Temple's inequality for a well between two plateaus

A particle on the line has H = −d²/dx² + V with V = 2 tanh³x + 4 tanh²x (ħ²/2m = 1). E₀ is its lowest energy. Enclose E₀ from the mean and variance of H in simple states, with a proved bound on the next level.

Bounds are rounded outwards (lower ones down, upper ones up), and energy variances are rounded up. Gaps and percentages come from the rounded numbers as printed.

Put t = tanh x ∈ (−1, 1), so that t′ = 1 − t² and V = 2t³ + 4t², which tends to 2 on the left and 6 on the right.

Let E₁ be the bottom of the rest of the spectrum. The Rosen–Morse potential V₀ = 2t² has levels eₙ = 2 − (1 − n)² while 1 − n > 0, and a continuum from 2. Since
  V − V₀ = 2t³ + 2t² = 2t²(t + 1) ≥ 0
min–max gives E₁ ≥ 2.

If E₁ ≥ ρ, then (H − E₀)(H − ρ) ≥ 0, so a state of mean energy η < ρ and variance σ² gives Temple's bounds η − σ²/(ρ − η) ≤ E₀ ≤ η. Take ρ = 2.

For ψ = φ = e^(−x/4) (sech x)^(3/2), (H − 23/16)ψ = (2t³ + t²/4 − 3t/4)φ. Averaging over the normalized φ², (n + 3)⟨tⁿ⁺¹⟩ = n⟨tⁿ⁻¹⟩ − (1/2)⟨tⁿ⟩, so ⟨t⟩ = −1/6, ⟨t²⟩ = 13/48, ⟨t³⟩ = −3/32, ⟨t⁴⟩ = 55/384, ⟨t⁵⟩ = −49/768 and ⟨t⁶⟩ = 383/4096. Then
  (ψ, (H − 23/16)ψ) = ⟨2t³ + t²/4 − 3t/4⟩ = −3/16 + 13/192 + 1/8 = 1/192
  ‖(H − 23/16)ψ‖² = ⟨4t⁶ + t⁵ − 47t⁴/16 − 3t³/8 + 9t²/16⟩ = 383/1024 − 49/768 − 2585/6144 + 9/256 + 39/256 = 473/6144
so η = 23/16 + 1/192 = 277/192 and σ² = 473/6144 − (1/192)² < 0.077. Thus E₀ ≥ 277/192 − 0.077/(2 − 277/192) > 1.304.

So 1.304 ≤ E₀ ≤ 1.443, a gap of 24% of the binding energy (0.591 below the continuum at 2). Numerically (uncertified) E₀ ≈ 1.4091. On the same scale the lower bound misses it by 18%, and the upper by 5.7%. By Eckart's inequality this state has a squared overlap of at least (ρ − η)/(ρ − E₀) ≥ (107/192)/(2 − 1.304) ≥ 0.8 with the true one.